GeH₃ torsion in methylgermane: the A–E splitting

The GeH₃ group of methylgermane (SMILES [CH3][GeH3]) turns about its Ge–C bond. In cm⁻¹, on 2π-periodic functions,

H = −7.9 d²/dφ² + V, V = 420(1 − cos 3φ)/2 + (1 − cos 6φ)/2.

V was fitted to MP2/def2-TZVPP energies along a relaxed scan, and F = 7.9 comes from the reduced moment of inertia; the rounded numbers define H.

H mixes the waves exp(imφ) only within a class of m modulo 3. Let E_A and E_E be the lowest levels for m ≡ 0 and m ≡ 1, and bound δ = E_E − E_A. All claims are about this model, not about experiment.

Bounds, including derived ones, are rounded outwards (lower ones down, upper ones up). Widths, ratios and the difference of two Ritz values come from the printed numbers.

With c = cos 3φ, V = 211 − 210c − c² ≥ 0. The positive function exp(bc) has local energy Hψ/ψ = V + 71.1(bc − b²(1 − c²)). At b = 1.1 that is 124.969 − 131.79c + 85.031c², least at c = 0.775, so by Barta's inequality both levels are at least 73.90.

In plane waves the diagonal is 7.9m² + 210.5, and m is coupled to m ± 3 by −105 and to m ± 6 by −0.25. For E_E keep the 3 waves m = −2, 1, 4, whose diagonal entries are 242.1, 218.4, 336.9. The lowest eigenvector of this block is about (0.552, 0.764, 0.334), and gives E_E ≤ 96.6.

Since V ≥ 0 and E_E ≤ 96.6, on the omitted waves H − E_E is at least the diagonal matrix 7.9m² − 96.6, which is 100.9 at m = −5, 290.5 at m = 7, 409 at m = −8 and 693.4 at m = 10, and larger beyond. Eliminating them (a Schur complement) therefore takes at most Σₘ H_am H_mb/(7.9m² − 96.6) from the block, as a matrix in a and b. The corners lose 105²/100.9 + 0.25²/409 = 109.27 at m = −2 and 105²/290.5 + 0.25²/693.4 = 37.952 at m = 4; the off-diagonal entries beside them lose 0.260 and 0.0904, and the diagonal loses 0.000835 at m = 1. With 46.3 subtracted from its diagonal, the lowered block has the positive pivots 86.53, 44.06, 0.53. So E_E ≥ 46.3.

Keeping more waves of least |m| in each class gives:

waves | E_A | E_E | δ | width/final δ | time
1 | ≤ 210.5 | ≤ 218.5 | no bound | – | 1 ms
3 | [68.2, 93.3] | [46.3, 96.6] | [−47, 29] | 1100 | 10 ms
5 | [81.77, 82.36] | [81.6, 82.8] | [−0.8, 1.1] | 27 | 10 ms
7 | [81.9350, 81.9411] | [82.002, 82.019] | [0.060, 0.084] | 0.35 | 30 ms
9 | [81.936006, 81.936035] | [82.005396, 82.005490] | [0.06936, 0.06949] | 0.0019 | 50 ms
11 | [81.93600949, 81.93600957] | [82.00540807, 82.00540834] | [0.06939850, 0.06939885] | 5.0×10⁻⁶ | 70 ms

With 1 wave the omitted floor, 71.1 at |m| = 3, is not above the rounded upper bound 210.5, so E_A has no Schur bound. Barta's bound misses E_A by 8.0, or 120 times δ, and the Schur bound overtakes it with 5 waves. The two levels' brackets separate with 7 waves. The difference of two Ritz values is no bound: with 5 waves it is 0.44. For methylgermane the splitting is 2.0805 to 2.0806 GHz, 0.00878 of the free rotor's value 7.9 cm⁻¹.

Changing one thing at a time:

change | waves | E_A | δ | lower end/0.06939850
GeD₃ (F = 6.57) | 11 | [75.157, 75.158] | [0.02615, 0.02616] | 0.377
GeT₃ (F = 6.13) | 13 | [72.740, 72.741] | [0.01770, 0.01771] | 0.255
cos 6φ term dropped | 11 | [81.637, 81.638] | [0.0698461, 0.0698465] | 1.01
coefficient 420 lowered to 360 | 11 | [75.476, 75.477] | [0.1259, 0.1260] | 1.81
coefficient 420 raised to 480 | 11 | [87.929, 87.930] | [0.03950, 0.03951] | 0.569

Without the term in cos 6φ H is Mathieu's operator with q = 420/71.1 ≈ 5.90717. The deep-well formula 426.6·√(2/π)·q^(3/4)·exp(−4√q) gives 0.07733, which is 1.11 times the certified 0.0698461.

Gaps and ratios use the printed bounds unless stated. Intermediate decimals and uncertified values are each rounded from full precision. The final splitting is the row with 11 waves.